Metropolis dynamics of the ferromagnetic Ising chain in a field

Each site of an infinite chain has a spin + or −. A configuration's weight has a factor 2 for each pair of equal neighbours and 3/2 for each + spin. Each site flips at the rate min(1, new weight/old weight). Bound the generator's gap Δ in equilibrium.

All bounds are rounded outwards (lower ones down, upper ones up), and the certificate's g − Σa is rounded down. The percentage width comes from the printed bounds, as does the percentage after “at least”, which is rounded down.

Minus the generator is H = Σhᵢ, where hᵢ flips site i (the dot), and is a projector times the sum g of its two rates:
context | + → − | − → + | g
+·+ | 1/6 | 1 | 7/6
+·− −·+ | 2/3 | 1 | 5/3
−·− | 1 | 3/8 | 11/8

Path coupling gives Δ ≥ κ if a one-site difference between two copies always heals faster, by κ, than it spreads. It spreads to a neighbour at the difference of that neighbour's two flip rates. The worst contexts, one for each net rate:
context | healing rate | spreading rates at offsets −1,1 | net
++·−− | 5/3 | 1/2, 5/8 | 13/24
−+·+− | 7/6 | 1/3, 1/3 | 1/2
++·+− | 7/6 | 1/2, 1/3 | 1/3
++·++ | 7/6 | 1/2, 1/2 | 1/6
−−·−− | 11/8 | 5/8, 5/8 | 1/8
So Δ ≥ 1/8. Taking each rate at its worst over all contexts, as Dobrushin does, leaves 7/6 − 5/8 − 5/8, which fails.

On 2 free sites (in parentheses) between fixed ones, the nonzero blocks of H are
+(++,+−,−+,−−)+: [[2,−1,−1,0], [−6,10,0,−4], [−6,0,10,−4], [0,−6,−6,12]]/6, characteristic polynomial x(3x − 5)(9x² − 36x + 26), eigenvalues 0, (6 − √10)/3, 5/3, (6 + √10)/3
+(++,+−,−+,−−)− (and 1 more with this spectrum): [[20,−16,−4,0], [−24,40,0,−16], [−24,0,48,−24], [0,−24,−9,33]]/24, characteristic polynomial x(144x³ − 846x² + 1541x − 861), eigenvalues 0, 1.09, 1.90, 2.88
−(++,+−,−+,−−)−: [[32,−16,−16,0], [−24,48,0,−24], [−24,0,48,−24], [0,−9,−9,18]]/24, eigenvalues 0, 1, 2, 37/12

On 3 free sites, the nonzero blocks of H are
+(+++,++−,+−+,+−−,−++,−+−,−−+,−−−)+: [[12,−4,−4,0,−4,0,0,0], [−24,44,0,−16,0,−4,0,0], [−24,0,56,−16,0,0,−16,0], [0,−24,−24,64,0,0,0,−16], [−24,0,0,0,44,−4,−16,0], [0,−24,0,0,−24,72,0,−24], [0,0,−24,0,−24,0,64,−16], [0,0,0,−24,0,−9,−24,57]]/24, eigenvalues 0, 0.834, 4/3, 1.88, 2.31, …
+(+++,++−,+−+,+−−,−++,−+−,−−+,−−−)− (and 1 more with this spectrum): [[24,−16,−4,0,−4,0,0,0], [−24,44,0,−16,0,−4,0,0], [−24,0,64,−24,0,0,−16,0], [0,−24,−9,49,0,0,0,−16], [−24,0,0,0,56,−16,−16,0], [0,−24,0,0,−24,72,0,−24], [0,0,−24,0,−24,0,72,−24], [0,0,0,−24,0,−9,−9,42]]/24, eigenvalues 0, 0.878, 1.44, 2.05, 2.27, …
−(+++,++−,+−+,+−−,−++,−+−,−−+,−−−)−: [[36,−16,−4,0,−16,0,0,0], [−24,56,0,−16,0,−16,0,0], [−24,0,72,−24,0,0,−24,0], [0,−24,−9,57,0,0,0,−24], [−24,0,0,0,56,−16,−16,0], [0,−24,0,0,−24,72,0,−24], [0,0,−9,0,−24,0,57,−24], [0,0,0,−9,0,−9,−9,27]]/24, eigenvalues 0, 0.846, 1.54, 2.14, 2.34, …

A short certificate, checked exactly, is M = {h₁,h₂} + ΣᵢΣ_P aᵢ(P) g(P) Pᵢ ≥ 0, where h = Σg(P) P, with one projector P for each context:
context | g | a₁, a₂ | g − Σa
+·+ | 7/6 | 0.3, 0.29 | 0.576
+·− | 5/3 | 0.45, 0.64 | 0.576
−·+ | 5/3 | 0.65, 0.44 | 0.576
−·− | 11/8 | 0.4, 0.4 | 0.575
The anticommutators have total weight 1 at distance 1, as in H², and farther terms commute and have products ≥ 0. So the translates of M add up to at most H² − 0.575H, and Δ ≥ 0.575.

The transfer matrix on +, − is [[6,2], [3,4]]/2. From 2x² − 10x + 9 = 0 its top eigenvalue is (5 + √7)/2, with left vector (1, 0.5486) and right (1, 0.8229). Unrounded, these give P(++) = 0.541, P(+−) = 0.148, P(−+) = 0.148, P(−−) = 0.163.

Upper bounds. A test function Σₓe^(ikx)uₓ gives Δ ≤ f/S, its Dirichlet form over its variance, per site. Below, [w] is 1 where the string w occurs and 0 elsewhere. For u = spin at k = 0, f sums probability × rate × |change|² over one direction of each move that contributes: +(−→+) 0.1483 × 1 × 4; −(−→+)+ 0.07759 × 1 × 4; −(−→+)− 0.08513 × 3/8 × 4. S is the Fourier sum of the covariances at all distances, and both come from unrounded values. The best few distinct bounds from each length of string, with k the best multiple of π/2 or π/3 for each u:
u | mean | covariance at distance 0, 1, … | k | S | f | Δ ≤
spin | 0.378 | 0.857, 0.264, 0.0813 | 0 | 1.620 | 1.031 | 0.637
[++] | 0.541 | 0.248, 0.132, 0.0406 | 0 | 0.630 | 0.438 | 0.696
[−−] | 0.163 | 0.136, 0.0587, 0.0181 | 0 | 0.3057 | 0.2829 | 0.926
[+++] | 0.424 | 0.244, 0.153, 0.0813 | 0 | 0.785 | 0.613 | 0.781
[−−−] | 0.0851 | 0.0779, 0.0373, 0.0161 | 0 | 0.199 | 0.231 | 1.17
[++++] | 0.333 | 0.222, 0.150, 0.0942, 0.0500 | 0 | 0.856 | 0.745 | 0.871
Optimizing u on 2, 3, 4, 7, 9 sites (2, 4, 8, 64, 256 parameters, 0.4 s) gives Δ ≤ 0.6308, 0.62616, 0.62578, 0.625733, 0.625733 at k = 0.

Lower bounds. Let εₘ be the least nonzero level of m consecutive terms with the worst fixed boundary. Terms more than 1 apart commute, so their products are ≥ 0, and ‖h‖ ≤ 5/3. Squaring the block and adding its translates, as Knabe did, then gives Δ ≥ (mεₘ − 5/3)/(m − 1). Gosset and Mozgunov's weights j(m + 1 − j) on the terms give (75/77)(ε₈ − 1/9) at m = 8. More flexibly, a semidefinite program makes Σᵢⱼhᵢhⱼ/(m − |i − j|) − γΣhᵢ/m + Y⊗1 − 1⊗Y ≥ 0 on the block, where Y acts on the excited states of m − 1 terms, within each class of strings that they connect. Over all translates Y cancels and only distant products are missing, so H² ≥ γH and Δ ≥ γ.
m | largest matrix | εₘ ≥ | that boundary | Knabe | Gosset–Mozgunov | unknowns in Y | γ | seconds
2 | 4 | 0.9459 | +…+ | 0.225 | 0.225 | 4 | 0.582 | 0.01
3 | 8 | 0.8342 | +…+ | 0.417 | 0.464 | 24 | 0.6166 | 0.02
4 | 16 | 0.7702 | +…+ | 0.471 | 0.520 | 112 | 0.6241 | 0.03
5 | 32 | 0.7276 | −…− | 0.492 | 0.535 | 480 | 0.62541 | 0.1
6 | 64 | 0.7010 | −…− | 0.507 | 0.541 | 1984 | 0.625666 | 2
7 | 128 | 0.6835 | −…− | 0.519 | 0.544 | – | not run | 0.03
8 | 256 | 0.6714 | −…− | 0.529 | 0.545 | – | not run | 0.1

What mattered at m = 6. Each version of that inequality is limited by a worst block state (uncertified), whose products at distance 0, 1, … add up to about the best γ, in units of its energy. With Y = 0 it has 5, 18, 27, 27, 18, 5% of its energy on successive terms, whereas Y forces equal shares.
version | % of its energy in the leading contexts | products by distance | γ
Y = 0 | +·−: 29, −·+: 29, +·+: 23, −·−: 19 | 1.499, −0.965, 0.010, 0.001, 0.0001, ≈0 | 0.544
no products beyond distance 1 | +·+: 29, +·−: 26, −·+: 26, −·−: 19 | 1.466, −0.861 | 0.605
full | +·+: 39.0, +·−: 25.5, −·+: 25.5, −·−: 10.0 | 1.442, −0.824, 0.007, 0.001, 0.0001, ≈0 | 0.625666

So 0.625666 ≤ Δ ≤ 0.625733, a width of 0.011% of the upper bound. The level ε₈ exceeds Δ by at least 7.2%.